Bounds on the charge gap of an acyclic C₁₁H₁₃ radical in the Pariser–Parr–Pople model

The molecule is C₁₁H₁₃, with the SMILES [CH2]C=CC(C=C)=C(C=C)C=C. Its 11 carbons, numbered in that order, have one π orbital each, and the 10 bonds are 1–2–3–4–5–6, 7–8–9, 10–11, 4–7 and 7–10. The Hamiltonian is H = −t Σ hᵢⱼ + U Σ nᵢ↑nᵢ↓ + Σ Vᵢⱼ(nᵢ − 1)(nⱼ − 1), where hᵢⱼ = Σσ (c†ᵢσ cⱼσ + h.c.) hops along a bond. Here t = 2.4 eV and U = 8 eV. The geometry is idealized as flat, with bonds of 1.4 Å and 120° angles; 1–2–3–4, 2–3–4–7, 7–4–5–6, 3–4–7–8, 4–7–8–9 and 4–7–10–11 are trans. The last sum has each pair of atoms once. At r Å apart, Vᵢⱼ is the screened form U/(2√(1 + 0.6117r²)) rounded to 0.01 eV, which at the shortest distances gives 2.70 eV at 1.40 Å, 1.87 eV at 2.42 Å and 1.66 eV at 2.80 Å.

E(N) is the lowest energy of this finite lattice model with N π electrons and any spin. We bound Δ = E(12) + E(10) − 2E(11), the model's ionization energy less its electron affinity.

Bounds are rounded outwards (lower ones down, upper ones up). Differences and percentages come from the printed numbers.

The Hückel levels are ±5.238, ±3.746, ±2.956, ±2.400, ±1.279 and 0 eV, so 11 free electrons leave an open shell, with one in the orbital at 0 eV. Atom by atom, the frontier orbital is (0.45, 0, −0.45, 0, 0, 0, 0.45, 0, −0.45, 0, −0.45) at 0 eV. The interaction alone is least for occupations such as 11111111110, 11111111111 and 21111111111, with 10, 11 and 12 electrons. The graph is bipartite, so particle–hole symmetry gives E(12) = E(10) + 8 eV.

energy | N = 10 | N = 11 | N = 12 | second difference
free electrons | −31.238 | −31.238 | −31.238 | 0.000
least interaction energy | 0 | 0 | 8 | 8
best determinant found (upper bounds) | −19.324 | −17.381 | −11.324 | 4.114
Lanczos vector (upper bounds) | −21.710 | −19.460 | −13.710 | 3.500

The Lanczos vectors have spins 0, 1/2 and 0. To prove Δ > 0, lower bounds on E(10) and E(12) must add up to more than 2×(−19.460) = −38.920 eV. For each N we minimize ⟨H⟩ over moments for which ⟨A†B⟩ is a positive semidefinite matrix and ⟨A†(Σnᵢ − N)⟩ = 0, and verify the dual solution in interval arithmetic. For N = 11 every multiplet has a member with total Sᶻ = ½, so that is fixed too. Rung 0 draws A and B from 1, cᵢσ, nᵢ, nᵢ↑nᵢ↓, cᵢ↑cᵢ↓ and the spins Sᵢ, and each later rung adds a family, all together with adjoints, spin-rotated images and i ↔ j.

rung | added | most moments | seconds | E(10) ≥ | E(11) ≥ | E(12) ≥ | Δ ≥ | Δ ≤
0 | – | 462 | 0.8 | −31.746 | −31.238 | −23.746 | −16.572 | 27.056
1 | nᵢ↓cᵢ↑ on the 11 atoms | 627 | 1.1 | −24.192 | −21.529 | −16.192 | −1.464 | 7.638
2 | c†ᵢσ cⱼσ′ and cᵢσ cⱼσ′ on the 10 bonds | 1427 | 6.1 | −23.064 | −20.508 | −15.064 | 0.792 | 5.596
3 | Sᶻᵢcⱼ↑ + S⁻ᵢcⱼ↓ on the 10 bonds | 1923 | 12 | −22.496 | −19.973 | −14.496 | 1.928 | 4.526
4 | nᵢcⱼ↑ on the 10 bonds | 2702 | 34 | −22.381 | −19.892 | −14.381 | 2.158 | 4.364
5 | c†ⱼ↓cᵢ↑cᵢ↓ on the 10 bonds | 3753 | 88 | −22.208 | −19.797 | −14.208 | 2.504 | 4.174

Rung 2 is the first to prove Δ > 0. By the last, 11 electrons are favoured over both 10 and 12 for every chemical potential between −19.460 + 22.208 = 2.748 and −14.208 + 19.460 = 5.252 eV. The last brackets on the three energies are 0.498, 0.337 and 0.498 eV wide, which makes that on Δ 1.670 eV wide, or 48% of the trial states' |Δ|.

Rung 4 gives these bounds when it is told less about the sector.

rung 4 with | E(10) ≥ | E(11) ≥ | E(12) ≥ | Δ ≥ | Δ ≤
no condition on Sᶻ | −22.381 | −20.014 | −14.381 | 2.158 | 4.608
only ⟨Σnᵢ⟩ = N | −22.381 | −20.014 | −14.381 | 2.158 | 4.608

These are some of the last rung's uncertified moments, with the trial states' in brackets.

moment | N = 10 | N = 11 | N = 12
⟨n₁⟩ | 0.868 (0.871) | 1.000 (1.000) | 1.132 (1.129)
⟨n₂⟩ | 0.942 (0.958) | 1.000 (1.000) | 1.058 (1.042)
⟨n₃⟩ | 0.860 (0.843) | 1.000 (1.000) | 1.140 (1.157)
⟨n₄⟩ | 0.925 (0.936) | 1.000 (1.000) | 1.075 (1.064)
⟨n₅⟩ | 0.973 (0.998) | 1.000 (1.000) | 1.027 (1.002)
⟨n₆⟩ | 0.923 (0.943) | 1.000 (1.000) | 1.077 (1.057)
⟨n₇⟩ | 0.849 (0.812) | 1.000 (1.000) | 1.151 (1.188)
Σ⟨nᵢ↑nᵢ↓⟩ | 1.261 (1.355) | 1.566 (1.619) | 2.261 (2.355)

For the plain Hubbard model on the same graph, in units of t, rung 3 gives:

model | E(10) | E(11) | E(12) | Δ ≥ | trial Δ | Δ ≤
Hubbard, U = 1t | [−11.015, −10.947] | [−10.616, −10.554] | [−10.015, −9.947] | 0.078 | 0.214 | 0.338
Hubbard, U = 2t | [−9.511, −9.314] | [−8.725, −8.568] | [−7.511, −7.314] | 0.114 | 0.508 | 0.822
Hubbard, U = 4t | [−7.537, −7.107] | [−6.130, −5.856] | [−3.537, −3.107] | 0.638 | 1.498 | 2.046